Nucleation of superconductivity at a surface in a reversing magnetic field

The linearized Ginzburg–Landau operator H = −∂²/∂x² + (−i∂/∂y − A(x))² acts in the continuum half-plane, with ∂ψ/∂x = 0 at x = 0. The field B = A′ is 0 for 0 < x < 0.5, −2 for 0.5 < x < 2.5 and 1 for x > 2.5, and A(0) = 0. Enclose E, the bottom of the spectrum.

Bounds are rounded outwards (lower ones down, upper ones up), and the least values of G and the parabolas' minima are rounded down. Gaps come from the printed numbers.

Here A = 0, −2x + 1 and x − 6.5 in turn. For ψ = e^(iky)f(x), the potential for f is (A − k)², with lowest level E(k).

From above, take f = −11 + 24x − 4x² on 0.5 < x < 5.5, and 0 elsewhere.
x | ∫f² | ∫f′² | ∫Af² | ∫A²f²
0.5 to 2.5 | 7936/15 | 992/3 | −4480/3 | 96256/21
2.5 to 5.5 | 5688/5 | 336 | −17028/5 | 373536/35
The best k is ⟨A⟩ ≈ −2.93936, with energy 0.4000 + 9.1536 − 8.6398, so E ≤ 0.914.

At k = −3.1, for any continuous F, expanding ∫(f′ + Ff)² ≥ 0 bounds E(k) by the least of G = F′ − F² + (A + 3.1)².
x | F | G | least
0 to 0.5 | −4.32x | 5.29 − 18.6624x² | 0.624
0.5 to 1 | −2.3 + 0.28x | 11.8 − 15.112x + 3.9216x² | 0.609
1 to 1.5 | −3.3 + 1.28x | 7.2 − 7.952x + 2.3616x² | 0.585
1.5 to 2 | −3.36 + 1.32x | 6.8404 − 7.5296x + 2.2576x² | 0.562
2 to 2.5 | −2.8 + 1.04x | 10.01 − 10.576x + 2.9184x² | 0.531
2.5 to 3 | −1.2 + 0.4x | 10.52 − 5.84x + 0.84x² | 0.560
3 to 3.5 | −1.92 + 0.64x | 8.5136 − 4.3424x + 0.5904x² | 0.547
3.5 to 4 | −2.06 + 0.68x | 7.9964 − 3.9984x + 0.5376x² | 0.561
4 to 4.5 | −1.9 + 0.64x | 8.59 − 4.368x + 0.5904x² | 0.564
above 4.5 | −3.52 + x | 0.1696 + 0.24x | 1.249
The boundary term has the right sign, as F(0) = 0 ≥ 0, so E(−3.1) ≥ 0.531, against an uncertified estimate of 0.783.

Outside −6.5 ≤ k ≤ 2.5, |A − k| ≥ 2.5 for 0 ≤ x ≤ 2.5. Any zero of A − k then has 2.5 magnetic lengths of uniform field on each side. Cut out with Neumann ends, that oscillator starts above 0.98|B|, and the potential is higher everywhere else, so E(k) ≥ 0.98. In between, E(k) − k² is a minimum of functions linear in k, so it's concave and lies above its chords. Fine step potentials bound E(k) at each node:
k | E(k) ≥ | parabola below E back to the last node (rounded) | its minimum
−6.5 | 10.258 | – | –
−3.7 | 1.033 | k² + 6.9054k + 12.8928 | 1.033 at −3.7
−3.2 | 0.792 | k² + 6.4180k + 11.0896 | 0.791 at −3.21
−3.08 | 0.782 | k² + 6.1967k + 10.3813 | 0.781 at −3.10
−3 | 0.783 | k² + 6.0925k + 10.0605 | 0.780 at −3.046
−2.7 | 0.833 | k² + 5.8667k + 9.3830 | 0.778 at −2.93
−2.1 | 0.967 | k² + 5.0233k + 7.1060 | 0.797 at −2.51
−1.6 | 0.996 | k² + 3.7580k + 4.4488 | 0.918 at −1.88
−1 | 0.999 | k² + 2.6050k + 2.6040 | 0.907 at −1.30
−0.2 | 0.904 | k² + 1.0813k + 1.0803 | 0.787 at −0.54
0.2 | 0.999 | k² + 0.2375k + 0.9115 | 0.897 at −0.12
0.7 | 0.999 | k² − 0.9000k + 1.1390 | 0.936 at 0.45
1.6 | 0.999 | k² − 2.3000k + 2.1190 | 0.796 at 1.15
2.5 | 0.999 | k² − 4.1000k + 4.9990 | 0.796 at 2.05
The weakest stretch, −3 to −2.7, gives E ≥ 0.778.

Finite elements at k = −3.059 give E ≤ 0.78198. Adding nodes where the bound is weakest, with each E(k) bounded to five places:
nodes | weakest k | lower | gap/max abs(B) | seconds
2 | −1.49 | −15 | 7.9 | 0.5
4 | 0.75 | −2.1 | 1.4 | 0.8
7 | −0.15 | 0.27 | 0.26 | 1
11 | 0.20 | 0.746 | 0.018 | 2
16 | −3.06 | 0.78178 | 1.0e-4 | 3
18 | −3.04 | 0.78185 | 6.5e-5 | 3
With 18 nodes, the parabolas stay above the unrounded upper bound outside [−3.08, −3], so any minimizing k lies there.

At k = −3.059, ⟨x⟩ ≈ 3.09, ⟨(A − k)²⟩ ≈ 0.393 and E″ ≈ 0.99, and the regions hold 2.0e-4, 0.2450 and 0.7548 of the state (uncertified). The band dips at least 0.218 below the bulk Landau level 1.